Sums of squares for the gap of a 4-state chain with a matrix-product ground state

On an infinite chain with the states |0⟩, |1⟩, |2⟩, |3⟩, Ω has amplitudes ⋯A(s₁)A(s₂)⋯, where
A(0) = [[0,0,1], [−1,0,0], [0,1,0]]
A(1) = [[1,0,0], [0,0,0], [0,0,−1]]
A(2) = [[0,1,0], [0,0,−1], [−1,0,0]]
A(3) = [[1,0,0], [0,−2,0], [0,0,−1]]
In H = Σhᵢ, each h = 2P₁ + P₂ + 3P₃ acts on 2 adjacent sites. The P's project on the spans of these orthogonal vectors (squared norms in brackets):
P₁: φ₁ = 3|12⟩ + |21⟩ + |23⟩ − |32⟩ (12); φ₂ = 12|00⟩ + 3|12⟩ − 13|21⟩ + 11|23⟩ + 7|32⟩ (492)
P₂: φ₃ = 3|01⟩ − |03⟩ + |10⟩ + |30⟩ (12); φ₄ = 3|01⟩ + 7|03⟩ − 13|10⟩ − 12|22⟩ + 11|30⟩ (492)
P₃: φ₅ = |02⟩ − |20⟩ (2); φ₆ = |11⟩ − |13⟩ (2); φ₇ = |11⟩ + |13⟩ − 2|31⟩ (6); φ₈ = 2|02⟩ + |11⟩ + |13⟩ + 2|20⟩ + |31⟩ + |33⟩ (12)
Bound the bulk gap Δ.

All bounds are rounded outwards (lower ones down, upper ones up). The percentage after “at least” comes from the printed bounds, and is rounded down.

The entries of A(s₁)A(s₂) give the 2-site states that occur in Ω:
(1,1): −|02⟩ + |11⟩ + |13⟩ − |20⟩ + |31⟩ + |33⟩
(1,2): |00⟩ + |12⟩ − 2|23⟩ + |32⟩
(1,3): −|01⟩ − |03⟩ + |10⟩ − |22⟩ + |30⟩
(2,1): −|01⟩ − |03⟩ + |22⟩ + 2|30⟩
(2,2): −|02⟩ − |20⟩ + 4|33⟩
(2,3): −|00⟩ + |21⟩ + |23⟩ + 2|32⟩
(3,1): −|00⟩ + |12⟩ − |21⟩ − |23⟩ + |32⟩
(3,2): −2|03⟩ − |10⟩ − |22⟩ − |30⟩
(3,3): −|02⟩ + |11⟩ + |13⟩ − |20⟩ + |31⟩ + |33⟩
They span 8 of 16 dimensions. Products of length 3 span all 3×3 matrices and 4 sites have exactly 9 zero-energy states. So on any longer stretch those differ only by their end indices, and Ω is the infinite chain's only one.

The transfer map E(X) = ΣA(s)XA(s)ᵀ is [[2,1,1], [1,4,1], [1,1,2]] on X₁₁,X₂₂,X₃₃ and [[−2,−1,−1], [−1,2,1], [−1,1,−2]] on X₁₂,X₂₃,X₃₁ (likewise transposed). From (x + 3)²(x − 1)(x − 2)(x − 5)(x² − x − 4)² = 0 its top eigenvalue is λ = 5, with left eigenvector L = diag(1, 2, 1) and right R = diag(1, 2, 1). The next in modulus is −3, so the correlation length is 1.96.

Upper bound. Superpose, with phases zˣ = e^(ikx), the states in which site x has B in place of A, where B(0) = e₁₁ − 2e₂₂ − 3e₃₃, B(1) = −3e₃₁, B(2) = −4e₃₂, B(3) = 4e₁₂ − 4e₃₁ in matrix units eᵢⱼ. A term of H feels only the copies with B under it, and each φ contributes:
φ | N = ⟨φ|BA + zAB⟩ | weight × tr(N†LNR)/‖φ‖²
φ₁ | 4e₁₃ + 7ze₂₁ + (3+4z)e₃₂ | 82/3 + 8 cos k
φ₂ | (−16−36z)e₁₃ + (24−7z)e₂₁ + (15−28z)e₃₂ | 2410/123 − (200/41) cos k
φ₃ | (−2−3z)e₁₁ + (−4+8z)e₂₂ + (−1+6z)e₃₃ | 185/6 − (64/3) cos k
φ₄ | (−34−39z)e₁₁ + (28−32z)e₂₂ + (−23−6z)e₃₃ | 5237/246 − (1060/123) cos k
φ₅ | (1−2z)e₁₂ + (2−3z)e₂₃ + (−1+z)e₃₁ | 57 − 51 cos k
φ₆ | −4ze₁₂ − ze₃₁ | 99/2
φ₇ | 4ze₁₂ + (2+z)e₃₁ | 37/2 + 2 cos k
φ₈ | (−6−4z)e₁₂ + (4+6z)e₂₃ + 12ze₃₁ | 88 + 48 cos k
The sum 12794/41 − (1141/41) cos k, over λ²tr(LR) = 150, is the energy per site: 929/410 at k = π. Copies 0,1,2,3 sites apart overlap by 23/6, −56/25, 1091/750, −0.814, and the Fourier sum of all overlaps is the squared norm per site, 3001/195. So Δ ≤ 0.148. The single mode Σₓe^(ikx)(Oₓ − ⟨O⟩)Ω with O = |3⟩⟨2| and k = π gives 0.575. Optimizing B on 1, 2, 3 sites (27, 108, 432 parameters, 0.7 s) gives Δ ≤ 0.143, 0.105, 0.0993 at k = π.

Lower bounds. Let εₘ be the least nonzero level of m consecutive terms with open ends. Terms more than 1 apart commute, so their products are ≥ 0, and ‖h‖ ≤ 3. Squaring the block and adding its translates, as Knabe did, then gives Δ ≥ (mεₘ − 3)/(m − 1), which no length below makes positive. More flexibly, a semidefinite program makes Σᵢⱼhᵢhⱼ/(m − |i − j|) − γΣhᵢ/m + Y⊗1 − 1⊗Y ≥ 0 on the block, where Y acts on the excited states of m − 1 terms, within each class of strings that they connect. Over all translates Y cancels and only distant products are missing, so H² ≥ γH and Δ ≥ γ.
m | largest matrix | εₘ ≥ | unknowns in Y | γ | seconds
2 | 22 | 0.0804 | 16 | fails (≈ −1.9) | 0.02
3 | 86 | 0.1047 | 532 | fails (≈ −0.17) | 0.3
4 | 342 | 0.1190 | – | not run | 0.2

So Δ ≤ 0.0993, and none of these lower bounds is positive. The level ε₄ exceeds Δ by at least 19%. A ring of 7 sites has gap 0.157 (uncertified), but these bounds are for the infinite chain.